A one-dimensional cluster ABC with contact forces

The real line holds one particle A of mass 2, one particle B of mass 5 and one particle C of mass 5. H = Σpᵢ²/2mᵢ + Σgᵢⱼδ(xᵢ − xⱼ) over three pairs (ħ = 1), where g(AB) = −4, g(AC) = −2 and g(BC) = −1. Is ABC stable, and where is the bottom E of its spectrum?

Decimal bounds, including those on the margin of stability, are rounded outwards (lower ones down, upper ones up). Percentages come from the printed bounds.

A pair of reduced mass μ has the cusp exp(−κ|x|), with κ = −μg: κ(AB) = 4 × 10/7 = 40/7, κ(AC) = 2 × 10/7 = 20/7 and κ(BC) = 1 × 5/2 = 5/2. So AB is bound at −½ × 40/7 × 4 = −80/7, AC is bound at −½ × 20/7 × 2 = −20/7 and BC is bound at −½ × 5/2 × 1 = −5/4.

Hall–Post: the internal kinetic energy is the sum of the pairs' relative ones with weights (mᵢ + mⱼ)/12, and each weight divides that pair's energy. That gives E ≥ −(80/7)/(7/12) − (20/7)/(7/12) − (5/4)/(5/6) = −2547/98 ≥ −25.9898.

Barta: E is at least the least Hψ/ψ of any positive ψ. The product ψ of the three cusps cancels every δ, and decays in each gap at the rate a = Σκ of the pairs spanning it. With vᵢ = −∂ᵢ ln ψ/mᵢ, the three orderings up to reflection have
ordering | a | v | Hψ/ψ = −Σ½mv² | probability
ABC | 60/7, 75/14 | −30/7, 9/14, 15/14 | −900/49 − 405/392 − 1125/392 = −4365/196 | 23/62
ACB | 60/7, 115/14 | −30/7, 1/14, 23/14 | −900/49 − 5/392 − 2645/392 = −4925/196 | 15/62
BAC | 115/14, 75/14 | −23/14, 10/7, 15/14 | −2645/392 − 100/49 − 1125/392 = −2285/196 | 12/31
The least value, in ACB, proves E ≥ −4925/196 ≥ −25.1276. The probabilities go as 1/Πa, and averaging gives E ≤ −16365/868 ≤ −18.8536.

The v need not be a gradient. Squaring ∂ᵢ + mᵢvᵢ proves E ≥ −max Σ½mv² whenever the separation speeds of two neighbours, before and after their exchange, add up to at least −2g: 8 for AB, 4 for AC and 2 for BC. The optimum rounds to this, with v reversed and negated in mirror images.
ordering | v | Σ½mv²
ABC | −3.97, 0.48, 1.11 | 19.41715
ACB | −3.78, 0.07, 1.44 | 19.48465
BAC | −2.13, 1.42, 1.57 | 19.5209
In ABC, for instance, AB has 4.45 + 3.55 = 8 with BAC and BC has 0.63 + 1.37 = 2 with ACB. Hence E ≥ −19.5209.

For an upper bound, let the rate in a gap depend freely on the two groups that it separates: a = 8.1 for A–BC, 8.9 for B–AC and 6.2 for C–AB.
ordering | probability, rounded to sum to 1 | v | Σ½mv² | contacts Σga
ABC | 0.3836 | −4.05, 0.38, 1.24 | 20.61 | −32.4 − 6.2 = −38.6
ACB | 0.2673 | −4.05, −0.16, 1.78 | 24.39 | −16.2 − 8.9 = −25.1
BAC | 0.3491 | −1.78, 1.35, 1.24 | 13.59 | −35.6 − 12.4 = −48
The unrounded entries give E ≤ −19.1074, and sums of 3, 8 and 24 such functions give −19.1641, −19.2128 and −19.2199 (0.38 s).

Against E ≤ −19.2199, relative gaps are 35% for Hall–Post, 31% for Barta and 1.3% for the unrounded v, whose bound is −19.4686 (6 ms). Uncertified, the optimum's multipliers (and the trial state) give probability 0.397 (0.386) to ABC, 0.296 (0.332) to BAC and 0.307 (0.282) to ACB, while ⟨δ⟩ is 6.31 (6.24) for AB, 4.64 (4.40) for AC and 4.41 (4.67) for BC.

Thresholds are −80/7 for C + AB, −20/7 for B + AC and −5/4 for A + BC. So ABC is stable, by at least 7.7913 and at most 8.0401, against C + AB.